Temple and Schur bounds for Mn₅ as a 5-site fragment of the face-centred cubic lattice

Sites 1, 2, 3, 5 are Mn²⁺ (s = 5/2); site 4 is Mn³⁺ (s = 2). H = Σ J Sᵢ·Sⱼ over 5 bonds (model values, cm⁻¹):
J = 5 on 1–4
J = 4 on 2–4, 3–4, 4–5
J = 2 on 1–3
Bound E(S), the lowest energy of total spin S, and find the ground state's spin.

Bounds are rounded outwards (lower ones down, upper ones up), and the squared elements w and the terms of Schur's sum are rounded up. Errors and differences come from the printed numbers.

With S(…) summing spins, H is H₀ = 2 S₁·S₃ + 4 S(1,2,3,5)·S₄ plus V = S₁·S₄. If S(1,3), S(1,3,5) and S(1,2,3,5) have spins a, b and c, H₀ has Kambe's levels ε = a(a+1) − 2 c(c+1) + 2 S(S+1) − 29.5. Also S₁·S₄ ≥ −2×(5/2 + 1) = −7.

By Weyl, a sector's nth level is at least its nth ε − 7; ρ is this bound for n = 2. Its first Kambe state has ⟨H⟩ = η ≥ E, where each bond of V adds J × projection factors × the dot product of the groups it joins. V's squared elements w to other states follow from 6j symbols, and only nonzero ones are listed. Temple gives E ≥ η − Σw/(ρ − η) if η < ρ. The Schur complement gives E ≥ L if L < ρ and Σ w/(ε − 7 − L) ≤ η − L.

S = 7, 55 multiplets: (a, b, c) = (4, 13/2, 9) at ε = −77.5, (5, 13/2, 9) at −67.5, (5, 15/2, 9) at −67.5, (3, 11/2, 8) at −49.5, …
  η = −77.5 + 1×(2/9)×(−20) = −1475/18, between −81.94445 and −81.94444, and ρ = −74.5.
  To (5, 13/2, 9) at −67.5: w < 0.41153
  To (5, 15/2, 9) at −67.5: w < 0.20577
  To (3, 11/2, 8) at −49.5: w < 3.8635
  To (4, 11/2, 8) at −41.5: w < 0.66868
  To (4, 13/2, 8) at −41.5: w < 0.2972
  To (5, 11/2, 8) at −31.5: w < 0.005307
  To (5, 13/2, 8) at −31.5: w < 0.0061915
  To (5, 15/2, 8) at −31.5: w < 0.0012104
  Temple: E ≥ −81.94445 − 5.4593889/7.44444 ≥ −82.678.
  Schur: L = −82.204 works, as 0.41153/7.704 + 0.20577/7.704 + 3.8635/25.704 + 0.66868/33.704 + 0.2972/33.704 + 0.005307/43.704 + 0.0061915/43.704 + 0.0012104/43.704 ≤ 0.05342 + 0.02671 + 0.15031 + 0.01984 + 0.00882 + 0.00013 + 0.00015 + 0.00003 = 0.25941 ≤ 0.25955.

S = 8, 35 multiplets: (a, b, c) = (5, 15/2, 10) at ε = −75.5, (4, 13/2, 9) at −45.5, (5, 13/2, 9) at −35.5, (5, 15/2, 9) at −35.5, …
  η = −75.5 + 1×(1/4)×(−22) = −81, and ρ = −52.5.
  To (4, 13/2, 9) at −45.5: w < 2.211
  To (5, 13/2, 9) at −35.5: w < 0.7369
  To (5, 15/2, 9) at −35.5: w < 0.3685
  Temple: E ≥ −81 − 3.3164/28.5 ≥ −81.117.
  Schur: L = −81.106 works, as 2.211/28.606 + 0.7369/38.606 + 0.3685/38.606 ≤ 0.0773 + 0.0191 + 0.0096 = 0.106 ≤ 0.106.

S = 6, 76 multiplets: (a, b, c) = (3, 11/2, 8) at ε = −77.5, (4, 11/2, 8) at −69.5, (4, 13/2, 8) at −69.5, (5, 11/2, 8) at −59.5, …
  η = −77.5 + 1×(3/16)×(−18) = −80.875, and ρ = −76.5.
  To (4, 11/2, 8) at −69.5: w < 1.0818
  To (4, 13/2, 8) at −69.5: w < 0.48077
  To (2, 9/2, 7) at −51.5: w < 4.9179
  To (3, 9/2, 7) at −45.5: w < 0.57955
  To (3, 11/2, 7) at −45.5: w < 0.21733
  To (4, 9/2, 7) at −37.5: w < 0.020443
  To (4, 11/2, 7) at −37.5: w < 0.02064
  To (4, 13/2, 7) at −37.5: w < 0.0035613
  Temple: E ≥ −80.875 − 7.3219943/4.375 ≥ −82.549.
  Schur: L = −81.435 works, as 1.0818/4.935 + 0.48077/4.935 + 4.9179/22.935 + 0.57955/28.935 + 0.21733/28.935 + 0.020443/36.935 + 0.02064/36.935 + 0.0035613/36.935 ≤ 0.21921 + 0.09743 + 0.21443 + 0.02003 + 0.00752 + 0.00056 + 0.00056 + 0.0001 = 0.55984 ≤ 0.56.

S = 5, 94 multiplets: (a, b, c) = (2, 9/2, 7) at ε = −75.5, (3, 9/2, 7) at −69.5, (3, 11/2, 7) at −69.5, (4, 9/2, 7) at −61.5, …
  η = −75.5 + 1×(1/7)×(−16) = −1089/14, between −77.7858 and −77.7857, and ρ = −76.5.
  To (3, 9/2, 7) at −69.5: w < 2.29
  To (3, 11/2, 7) at −69.5: w < 0.8588
  To (1, 7/2, 6) at −51.5: w < 5.275
  To (2, 7/2, 6) at −47.5: w < 0.4579
  To (2, 9/2, 6) at −47.5: w < 0.1309
  To (3, 7/2, 6) at −41.5: w < 0.07065
  To (3, 9/2, 6) at −41.5: w < 0.05735
  To (3, 11/2, 6) at −41.5: w < 0.008258
  Temple: E ≥ −77.7858 − 9.148858/1.2857 ≥ −84.902, worse than Weyl's −82.5.
  Schur: L = −79.225 works, as 2.29/2.725 + 0.8588/2.725 + 5.275/20.725 + 0.4579/24.725 + 0.1309/24.725 + 0.07065/30.725 + 0.05735/30.725 + 0.008258/30.725 ≤ 0.8404 + 0.3152 + 0.2546 + 0.0186 + 0.0053 + 0.0023 + 0.0019 + 0.0003 = 1.4386 ≤ 1.4392.

Diagonalization certifies −82.154407 ≤ E(7) ≤ −82.154406. Errors from that upper end, relative to η − E ≈ −81.94444 + 82.154406 = 0.209966, with Schur and Ritz keeping the lowest Kambe states exactly:
  Weyl: ≥ −84.5 (1117%)
  Temple: ≥ −82.678 (249%)
  1 state: ≥ −82.204 (24%), ≤ −81.94444 (100%)
  3 states: ≥ −82.183 (14%), ≤ −82.009 (69%)
  6 states: ≥ −82.15463 (0.11%), ≤ −82.1523 (1.0%)
  9 states: ≥ −82.15452 (0.054%), ≤ −82.15357 (0.40%)
  20 states: ≥ −82.154407 (<0.01%), ≤ −82.154405 (<0.01%)
Second-order perturbation theory, −81.94444 − 0.41153/10 − 0.20577/10 − 3.8635/28 − 0.66868/36 − 0.2972/36 − 0.005307/46 − 0.0061915/46 − 0.0012104/46 ≈ −82.171, is too low by 7.9% of η − E.

For other spins Weyl gives E(4) ≥ −78.5 from (1, 7/2, 6), E(3) ≥ −72.5 from (0, 5/2, 5), E(2) ≥ −64.5 from (0, 5/2, 4), and no less for the rest. So S = 7 is lowest, by between −81.435 + 82.154406 = 0.719406 and −81 + 82.154407 = 1.154407 cm⁻¹.